Closed-walk bounds for the Γ-matrix Kitaev model on a four-coordinated cubic net, K = (1, 1)

Spins 3/2, each with five anticommuting Hermitian matrices Γ that square to 1, sit on an infinite four-coordinated cubic net. Its 3D cell has twelve sites (A1 to A12), and A11(1,0,0) is A11 shifted by (1,0,0) cells. Each cell's 24 bonds form two symmetry classes:
class 1, K₁ = 1: A1–A3, A1–A4, A2–A6, A2–A7, A3–A4, A5–A8, A5–A9, A6–A7, A8–A9, A10–A11(1,0,0), A10–A12(1,0,0), A11–A12 (making triangles)
class 2, K₂ = 1: A1–A2, A1–A5, A2–A11, A3–A7(1,0,1), A3–A10, A4–A9(0,−1,1), A4–A12(0,−1,0), A5–A11, A6–A9(0,−1,0), A6–A12(0,−1,−1), A7–A8(−1,0,0), A8–A10(0,0,−1) (making squares)
A site uses a different Γ for each of its bonds in H = Σ K ΓᵢΓⱼ. Bound the ground-state energy per site, e, without assuming a flux sector.

Bounds are rounded outwards (lower ones down, upper ones up). Gaps come from the printed bounds.

Kitaev's mapping turns H into free Majorana fermions with conserved bond signs uᵢⱼ = −uⱼᵢ = ±1. For the best signs, e = −⟨|ε|⟩/2, averaged over the eigenvalues ε of Mᵢⱼ = iKuᵢⱼ. Row sums show |ε| ≤ 4. The moments μₙ = ⟨εⁿ⟩ count closed walks, and odd loops cancel against their reverses. Let w₁, w₂ be the mean product of iu around these loops, from −1 (π flux) to 1:
w₁: A1–A2–A11–A5, three squares a cell
w₂: A1–A3–A10–A11(1,0,0)–A2(1,0,0)–A7(1,0,0)–A8–A5, three octagons a cell
With ΣK² = 4 at A1,
  μ₂ = 4
  μ₄ = 28 + 2w₁
  μ₆ = 230 + 36w₁
  μ₈ = 2046 + 504w₁ + 4w₂

Cauchy–Schwarz gives e ≥ −√μ₂/2 ≥ −1.0000. An even polynomial that touches t = |ε| from above at 1 and 3 uses more:
  171 + 235t² − 23t⁴ + t⁶ − 384t = (t − 1)²(t − 3)²(19 + 8t + t²) ≥ 0.
Averaging gives 384⟨|ε|⟩ ≤ 697 − 10w₁, which is at most 707, at w₁ = −1. So e ≥ −707/768 > −0.9206.

For a trial sector, take u = 1 along each bond as listed, but −1 on A5–A9, A11–A12, A2–A11, A4–A12(0,−1,0), A6–A9(0,−1,0), A3(0,0,1)–A4(0,0,1), A6(0,0,1)–A7(0,0,1) and A1(0,0,1)–A5(0,0,1), repeated by (1,1,0), (1,0,1) and (0,1,1). Then w₁ = −1 and w₂ = −1, and this sector has μ₄ = 26 and μ₆ = 194. Hölder's inequality gives e ≤ −√(μ₂³/μ₄)/2 ≤ −0.7844, and polynomials under |ε| of degree 8, 12 and 32 give −0.8530, −0.8783 and −0.8959. An uncertified band sum is −0.8970.

Any even polynomial above |ε| on [0, 4] bounds e from below once every loop is given its worst flux. A linear program picks one of each degree, and Sturm's theorem checks it. An entry keeps the bound of an earlier polynomial, of the same or a lower degree, where that is higher. The last two columns describe the uncertified optimum, and like the gap they use the loop relations.
degree | loop types | e ≥ | with loop relations | relative gap to −0.8959 | touches at t | w₁, w₂
2 | 0 | −1.0000 | −1.0000 | 12% | 2.0 | –
4 | 1 | −0.9619 | −0.9619 | 7.4% | 1.8, 4.0 | −1
6 | 1 | −0.9149 | −0.9149 | 2.1% | 1.1, 2.8 | −1
8 | 2 | −0.9107 | −0.9107 | 1.7% | 1.1, 2.7, 4.0 | −1, −1
10 | 12 | −0.9074 | −0.9030 | 0.79% | 0.9, 2.2, 2.9 | −1, −1
12 | 35 | −0.9069 | −0.9021 | 0.69% | 0.8, 2.1, 2.9, 4.0 | −1, −1
14 | 133 | −0.9069 | −0.8997 | 0.42% | 0.7, 1.8, 2.6, 3.0 | −0.99, −0.99
The 1689 loop relations at degree 14 are among the linear inequalities that follow when two loops' signs fix that of a third.

The best lower bound is the table's entry for degree 14 with loop relations, from a separate polynomial that isn't printed. So −0.8997 ≤ e ≤ −0.8959. At degree 14 with the loop relations, w₁ ≥ −0.64 would force e ≥ −0.8957, so over 82% of those squares have π flux. The 0.0038 between the bounds is too wide for this energy argument to fix the sign of w₂.